Six s and d bosons between the U(5) and SU(3) limits: the lowest L = 0 level

In the interacting boson model of a nucleus, six bosons occupy one s and five d states. With n_d the number of d bosons, d̃_m = (−1)^m d_(−m) and T_k = [d† × d̃] coupled to rank k,
H = 20 n_d − Q·Q, Q = d†s + s†d̃ − (√7/2) T₂,
in units of the quadrupole strength. Bound E, the lowest energy with angular momentum L = 0.

After allowing for any numerical error, bounds are rounded outwards (lower ones down, upper ones up), and gaps come from the printed numbers. In the pair matrices, diagonal elements are rounded down, and the others away from zero.

Q is a generator of SU(3), and Q·Q = C/2 − 3L(L + 1)/8, with the Casimir C = λ² + μ² + λμ + 3λ + 3μ. So at L = 0, H = f − 0.5 C, with f = 20 n_d, and E is at least the sum of the parts' minima. Here f ≥ 0. With C ≤ 12·15 (at λ = 12, μ = 0), E ≥ 0 − 90 ≥ −90.00.

H is also a sum over 15 pairs, once one-body terms are shared among 5 partners. On the pair states (s², d²) of spin 0, (sd, d²) of spin 2 and d² of spin 4, the pair Hamiltonian, rounded so that its lowest eigenvalues can only fall, is [−2, −4.4722; −4.4722, 3.4], [0.45, 3.7417; 3.7417, 7.65] and 5.9, with lowest eigenvalues ≥ −4.5241, −1.1424 and 5.9. So E ≥ 15·(−4.5241) ≥ −67.87. Fixing ⟨L·L⟩ = 0 gives −49.72. That optimum is no state, since its unrounded moments give ⟨|d†s − s†d̃|²⟩ ≈ −7.2 and ⟨T₃·T₃⟩ ≈ −1.7.

Squares of one-body operators can't be negative, so they can be subtracted from H first, as can any multiple of L·L, which vanishes in this sector. The best choice, rounded, is O₁†·O₁ + 0.793 L·L, with O₁ = −0.36 d†s + s†d̃ + 0.28 (√7/2) T₂. The pair matrices become [−2.2592, −2.8622; −2.8622, 10.2835], [−1.9883, 3.4065; 3.4065, 10.1087] and −2.8805, with lowest eigenvalues ≥ −2.8815, −2.8817 and −2.8805. So E ≥ 15·(−2.8817) ≥ −43.23. Unrounded, the bound is −43.23. Reoptimized, it falls to −45.86 without the squares of rank 2, while any other one kind can be left out to these digits.

The lowest L = 0 states of the three symmetry limits, and diagonalization (48 states), give upper bounds. The relaxations' moments are uncertified.
source | bound on E | ⟨n_d⟩ | ⟨n_d²⟩ | ⟨Q·Q⟩
U(5) vibrator | ≤ −29.99 | 0 | 0 | 30.00
O(6) γ-soft rotor | ≤ −25.71 | 2.14 | 6.43 | 68.57
SU(3) rotor | ≤ −17.27 | 3.64 | 14.81 | 90.00
diagonalization | ≤ −42.45 | 0.94 | 2.40 | 61.15
with squares (30 ms) | ≥ −43.23 | 1.01 | 2.84 | 63.46
pairs and L·L (20 ms) | ≥ −49.72 | 0.85 | 5.13 | 66.80
So −43.23 ≤ E ≤ −42.45. Relative to the quadrupole energy 61.15, the gaps are 78% for the separate Casimirs, 12% for pairs with ⟨L·L⟩ fixed and 1.3% with squares.

Two lower bounds and the upper bound, for even L up to 8:
L | Casimirs | with squares | E ≤
0 | −90.00 | −43.23 | −42.45
2 | −67.75 | −38.44 | −32.87
4 | −42.50 | −27.17 | −17.99
6 | −14.25 | −9.34 | 1.89
8 | 17.00 | 15.08 | 26.41
E(2) − E(0) lies between 4.01 and 10.36, and the ratio [E(4) − E(0)]/[E(2) − E(0)] between 1.55 and 6.10.